Contact wells on a line

(a) A particle on the line has H = −d²/dx² − Σgᵢδ(x − xᵢ) (ħ²/2m = 1), with g = (1/2, 1/2) at the points 0, 1. Enclose the lowest energy E₀.
(b) As in (a), with g = (1/2, 3/2).
(c) As in (a), with g = (1/2, 3).

Bounds are rounded outwards (lower ones down, upper ones up). Gaps and percentages come from the rounded numbers as printed.

(a) At fixed values v on the wells, the least ∫(ψ′² + κ²ψ²) is κv·Mv. A stretch of length L adds coth κL to M's diagonal at both ends and −1/sinh κL between them, and a half-line adds 1. So E₀ ≥ −κ² exactly when κM − diag g ≥ 0, and as no off-diagonal entry is positive it is enough that κ(Mv)ᵢ ≥ gᵢvᵢ for one positive v. Rational e^κ makes M rational.

κ = ln 2 gives (coth, 1/sinh) = (5/3, 4/3) for L = 1. With v = (1, 1),
  (4/3) ln 2 ≥ 1/2, as (Mv)₁ = 8/3 − 4/3 = 4/3
  (4/3) ln 2 ≥ 1/2, as (Mv)₂ = −4/3 + 8/3 = 4/3
so E₀ ≥ −ln²2 > −0.481.

κ = ln(8/5) gives (coth, 1/sinh) = (89/39, 80/39) for L = 1. With v = (1, 1),
  (16/13) ln(8/5) ≥ 1/2, as (Mv)₁ = 128/39 − 80/39 = 16/13
  (16/13) ln(8/5) ≥ 1/2, as (Mv)₂ = −80/39 + 128/39 = 16/13
so E₀ ≥ −ln²(8/5) > −0.221.

κ = ln(3/2) gives (coth, 1/sinh) = (13/5, 12/5) for L = 1. Then v = (1, 1) has Mv = (6/5, 6/5), and κv·Mv = (6/5 + 6/5) ln(3/2) < 1/2 + 1/2 = Σgv². So E₀ ≤ −ln²(3/2) < −0.164.

So −0.221 ≤ E₀ ≤ −0.164, a gap of 33% of |E₀|. Numerically (uncertified) E₀ ≈ −0.1723. On the same scale the lower bounds −0.481 and −0.221 miss it by 179% and 28%, and the upper by 4.8%.

(b) κ = ln 3 gives (coth, 1/sinh) = (5/4, 3/4) for L = 1. With v = (1, 1),
  (3/2) ln 3 ≥ 1/2, as (Mv)₁ = 9/4 − 3/4 = 3/2
  (3/2) ln 3 ≥ 3/2, as (Mv)₂ = −3/4 + 9/4 = 3/2
so E₀ ≥ −ln²3 > −1.207.

κ = ln(7/3) gives (coth, 1/sinh) = (29/20, 21/20) for L = 1. With v = (3, 5),
  (21/10) ln(7/3) ≥ 3/2, as (Mv)₁ = 147/20 − 21/4 = 21/10
  (91/10) ln(7/3) ≥ 15/2, as (Mv)₂ = −63/20 + 49/4 = 91/10
so E₀ ≥ −ln²(7/3) > −0.718.

κ = ln(9/4) gives (coth, 1/sinh) = (97/65, 72/65) for L = 1. Then v = (2, 3) has Mv = (108/65, 342/65), and κv·Mv = (216/65 + 1026/65) ln(9/4) < 2 + 27/2 = Σgv². So E₀ ≤ −ln²(9/4) < −0.657.

So −0.718 ≤ E₀ ≤ −0.657, a gap of 9.2% of |E₀|. Numerically (uncertified) E₀ ≈ −0.6643. On the same scale the lower bounds −1.207 and −0.718 miss it by 82% and 8.1%, and the upper by 1.1%.

(c) κ = ln 6 gives (coth, 1/sinh) = (37/35, 12/35) for L = 1. With v = (1, 1),
  (12/7) ln 6 ≥ 1/2, as (Mv)₁ = 72/35 − 12/35 = 12/7
  (12/7) ln 6 ≥ 3, as (Mv)₂ = −12/35 + 72/35 = 12/7
so E₀ ≥ −ln²6 > −3.22.

κ = ln 5 gives (coth, 1/sinh) = (13/12, 5/12) for L = 1. With v = (1, 2),
  (5/4) ln 5 ≥ 1/2, as (Mv)₁ = 25/12 − 5/6 = 5/4
  (15/4) ln 5 ≥ 6, as (Mv)₂ = −5/12 + 25/6 = 15/4
so E₀ ≥ −ln²5 > −2.60.

κ = ln(9/2) gives (coth, 1/sinh) = (85/77, 36/77) for L = 1. Then v = (1, 3) has Mv = (54/77, 450/77), and κv·Mv = (54/77 + 1350/77) ln(9/2) < 1/2 + 27 = Σgv². So E₀ ≤ −ln²(9/2) < −2.26.

So −2.60 ≤ E₀ ≤ −2.26, a gap of 15% of |E₀|. Numerically (uncertified) E₀ ≈ −2.293. On the same scale the lower bounds −3.22 and −2.60 miss it by 40% and 13%, and the upper by 1.4%.